Metropolis dynamics of a binary source with two bits of memory

A doubly infinite stationary sequence of bits continues with a 1 after 00, 01, 10 and 11 with probabilities 1/4, 3/4, 1/3 and 2/3. Each site flips at the rate min(1, new probability/old probability). Bound the generator's gap Δ in equilibrium.

All bounds are rounded outwards (lower ones down, upper ones up), and the certificate's g − Σa is rounded down. The percentage width comes from the printed bounds, as does the percentage after “at least”, which is rounded down.

Minus the generator is H = Σhᵢ, where hᵢ flips site i (the dot), and is a projector times the sum g of its two rates:
context | 0 → 1 | 1 → 0 | g
00·00 | 8/81 | 1 | 89/81
00·01 10·00 | 4/27 | 1 | 31/27
00·10 01·00 10·11 11·01 | 1 | 3/4 | 7/4
00·11 11·00 | 8/9 | 1 | 17/9
01·01 10·10 | 1 | 1/2 | 3/2
01·10 | 1 | 1/8 | 9/8
01·11 11·10 | 1 | 3/16 | 19/16
10·01 | 2/9 | 1 | 11/9
11·11 | 1 | 9/32 | 41/32

Path coupling gives Δ ≥ κ if a one-site difference between two copies always heals faster, by κ, than it spreads. It spreads to a neighbour at the difference of that neighbour's two flip rates. The worst contexts, one for each net rate:
context | healing rate | spreading rates at offsets −2,−1,1,2 | net
0000·0000 | 89/81 | 4/81, 73/81, 73/81, 4/81 | −65/81
0000·0011 | 89/81 | 4/81, 73/81, 23/27, 1/9 | −22/27
0000·0001 | 89/81 | 4/81, 73/81, 73/81, 2/27 | −67/81
1000·0011 | 89/81 | 2/27, 73/81, 23/27, 1/9 | −68/81
1000·0001 | 89/81 | 2/27, 73/81, 73/81, 2/27 | −23/27
So it fails.

On 2 free sites (in parentheses) between fixed ones, the slowest blocks of H are
00(00,01,10,11)00: [[64,−32,−32,0], [−324,648,0,−324], [−324,0,648,−324], [0,−243,−243,486]]/324, characteristic polynomial x(x − 2)(162x² − 599x + 323), eigenvalues 0, 0.655, 2, 3.04
00(00,01,10,11)01 (and 1 more with this spectrum): [[80,−48,−32,0], [−324,648,0,−324], [−324,0,648,−324], [0,−243,−162,405]]/324, characteristic polynomial x(x − 2)(324x² − 1133x + 585), eigenvalues 0, 0.630, 2, 2.87
10(00,01,10,11)01: [[16,−8,−8,0], [−54,108,0,−54], [−54,0,108,−54], [0,−27,−27,54]]/54, characteristic polynomial x(x − 2)(27x² − 89x + 43), eigenvalues 0, (89 − √3277)/54, 2, (89 + √3277)/54
10(00,01,10,11)11 (and 1 more with this spectrum): [[160,−128,−32,0], [−144,288,0,−144], [−144,0,288,−144], [0,−108,−27,135]]/144, characteristic polynomial x(x − 2)(144x² − 583x + 445), eigenvalues 0, 1.02, 2, 3.03

On 3 free sites, the slowest blocks of H are
00(000,001,010,011,100,101,110,111)01 (and 1 more with this spectrum): [[224,−96,−64,0,−64,0,0,0], [−648,1392,0,−648,0,−96,0,0], [−648,0,1944,−648,0,0,−648,0], [0,−486,−324,1386,0,0,0,−576], [−648,0,0,0,1440,−144,−648,0], [0,−648,0,0,−648,1944,0,−648], [0,0,−486,0,−486,0,1620,−648], [0,0,0,−648,0,−81,−486,1215]]/648, eigenvalues 0, 0.511, 1.38, 2.08, 2.43, …
10(000,001,010,011,100,101,110,111)01: [[256,−96,−64,0,−96,0,0,0], [−648,1440,0,−648,0,−144,0,0], [−648,0,1944,−648,0,0,−648,0], [0,−486,−324,1458,0,0,0,−648], [−648,0,0,0,1440,−144,−648,0], [0,−648,0,0,−648,1944,0,−648], [0,0,−324,0,−486,0,1458,−648], [0,0,0,−486,0,−81,−486,1053]]/648, eigenvalues 0, 0.499, 1.37, 2.03, 2.39, …

A short certificate, checked exactly, is M = 0.5{h₁,h₂} + 0.5{h₂,h₃} + {h₁,h₃} + ΣᵢΣ_P aᵢ(P) g(P) Pᵢ ≥ 0, where h = Σg(P) P, with one projector P for each context:
context | g | a₁, a₂, a₃ | g − Σa
00·00 | 89/81 | 0.15, 0.48, 0.12 | 0.348
00·01 | 31/27 | 0.2, 0.4, 0.2 | 0.348
00·10 | 7/4 | 0.4, 0.85, 0.16 | 0.34
00·11 | 17/9 | 0.55, 0.75, 0.24 | 0.348
01·00 | 7/4 | 0.15, 0.85, 0.41 | 0.34
01·01 | 3/2 | −0.4, 1.35, 0.21 | 0.34
01·10 | 9/8 | 0.7, −0.6, 0.68 | 0.345
01·11 | 19/16 | 0.8, −0.4, 0.44 | 0.3475
10·00 | 31/27 | 0.21, 0.39, 0.2 | 0.348
10·01 | 11/9 | 0.27, 0.35, 0.26 | 0.342
10·10 | 3/2 | 0.25, 1.35, −0.44 | 0.34
10·11 | 7/4 | 0.65, 1, −0.24 | 0.34
11·00 | 17/9 | 0.23, 0.75, 0.56 | 0.348
11·01 | 7/4 | −0.2, 1, 0.61 | 0.34
11·10 | 19/16 | 0.45, −0.4, 0.79 | 0.3475
11·11 | 41/32 | 0.65, −0.4, 0.69 | 0.34125
The anticommutators have total weight 1 at each distance up to 2, as in H², and farther terms commute and have products ≥ 0. So the translates of M add up to at most H² − 0.34H, and Δ ≥ 0.34.

The transfer matrix on 00, 01, 10, 11 is [[9,3,0,0], [0,0,3,9], [8,4,0,0], [0,0,4,8]]/12. From (x − 1)(144x³ − 60x² − 1) = 0 its top eigenvalue is 1, with left vector (32, 12, 12, 27) and right (1, 1, 1, 1). So P(000) = 24/83, P(001) = 8/83, P(010) = 3/83, P(011) = 9/83, P(100) = 8/83, P(101) = 4/83, P(110) = 9/83, P(111) = 18/83.

Upper bounds. A test function Σₓe^(ikx)uₓ gives Δ ≤ f/S, its Dirichlet form over its variance, per site. Below, [w] is 1 where the string w occurs and 0 elsewhere. For u = [00] at k = 0, f sums probability × rate × |change|² over one direction of each move that contributes: 0(1→0)0 3/83 × 1 × 4; 00(1→0)10 2/83 × 3/4 × 1; 00(1→0)11 4/83 × 1 × 1; 10(1→0)10 1/83 × 1/2 × 1; 10(1→0)11 2/83 × 3/4 × 1; 01(1→0)00 2/83 × 3/4 × 1; 01(1→0)01 1/83 × 1/2 × 1; 11(1→0)00 4/83 × 1 × 1; 11(1→0)01 2/83 × 3/4 × 1. S is the Fourier sum of the covariances at all distances, and both come from unrounded values. The best few distinct bounds from each length of string, with k the best multiple of π/2 or π/3 for each u:
u | mean | covariance at distance 0, 1, … | k | S | f | Δ ≤
[0] | 44/83 | 1716/6889, 720/6889, 305/6889 | 0 | 0.620 | 22/83 | 0.428
[00] | 32/83 | 1632/6889, 968/6889, 470/6889 | 0 | 0.764 | 27/83 | 0.426
[11] | 27/83 | 1512/6889, 765/6889, 267/6889 | 0 | 0.584 | 31/83 | 0.640
[000] | 24/83 | 1416/6889, 918/6889, 0.0790 | 0 | 0.768 | 86/249 | 0.450
[111] | 18/83 | 1170/6889, 672/6889, 340/6889 | 0 | 0.527 | 75/166 | 0.858
[0000] | 18/83 | 1170/6889, 0.116, 0.0750, 0.0445 | 0 | 0.718 | 353/996 | 0.494
Optimizing u on 3, 4, 5, 7, 9 sites (4, 8, 16, 64, 256 parameters, 0.5 s) gives Δ ≤ 0.3904, 0.3865, 0.3855, 0.3851, 0.3850 at k = 0.

Lower bounds. Let εₘ be the least nonzero level of m consecutive terms with the worst fixed boundary. Terms more than 2 apart commute, so their products are ≥ 0, and ‖h‖ ≤ 17/9. Squaring the block and adding its translates, as Knabe did, then gives Δ ≥ (mεₘ − 2² × 17/9)/(m − 2), which no length below makes positive. More flexibly, a semidefinite program makes Σᵢⱼhᵢhⱼ/(m − |i − j|) − γΣhᵢ/m + Y⊗1 − 1⊗Y ≥ 0 on the block, where Y acts on the excited states of m − 1 terms, within each class of strings that they connect. Over all translates Y cancels and only distant products are missing, so H² ≥ γH and Δ ≥ γ.
m | largest matrix | εₘ ≥ | that boundary | unknowns in Y | γ | seconds
3 | 8 | 0.4987 | 10…01 | 96 | 0.356 | 0.09
4 | 16 | 0.4580 | 10…01 | 448 | 0.374 | 0.2
5 | 32 | 0.4367 | 10…01 | 1920 | 0.3810 | 2
6 | 64 | 0.4242 | 10…01 | – | not run | 0.06
7 | 128 | 0.4161 | 10…01 | – | not run | 0.2
8 | 256 | 0.4104 | 00…00 | – | not run | 0.8

What mattered at m = 5. Each version of that inequality is limited by a worst block state (uncertified), whose products at distance 0, 1, … add up to about the best γ, in units of its energy. With Y = 0 it has 11, 25, 28, 25, 11% of its energy on successive terms, whereas Y forces equal shares.
version | % of its energy in the leading contexts | products by distance | γ
Y = 0 | 00·00: 27, 00·10: 11, 01·00: 11, 00·01: 10, the rest: 41 | 1.446, −1.274, 0.022, 0.005, 0.001 | 0.198
no products beyond distance 2 | 00·00: 41.0, 00·10: 10.3, 01·00: 10.3, 00·11: 10.2, the rest: 28.2 | 1.436, −1.111, 0.033 | 0.357
full | 00·00: 30, 00·11: 14, 11·00: 14, 00·10: 9, the rest: 33 | 1.498, −1.136, 0.008, 0.008, 0.003 | 0.3810

So 0.3810 ≤ Δ ≤ 0.3850, a width of 1.0% of the upper bound. The level ε₈ exceeds Δ by at least 6.5%.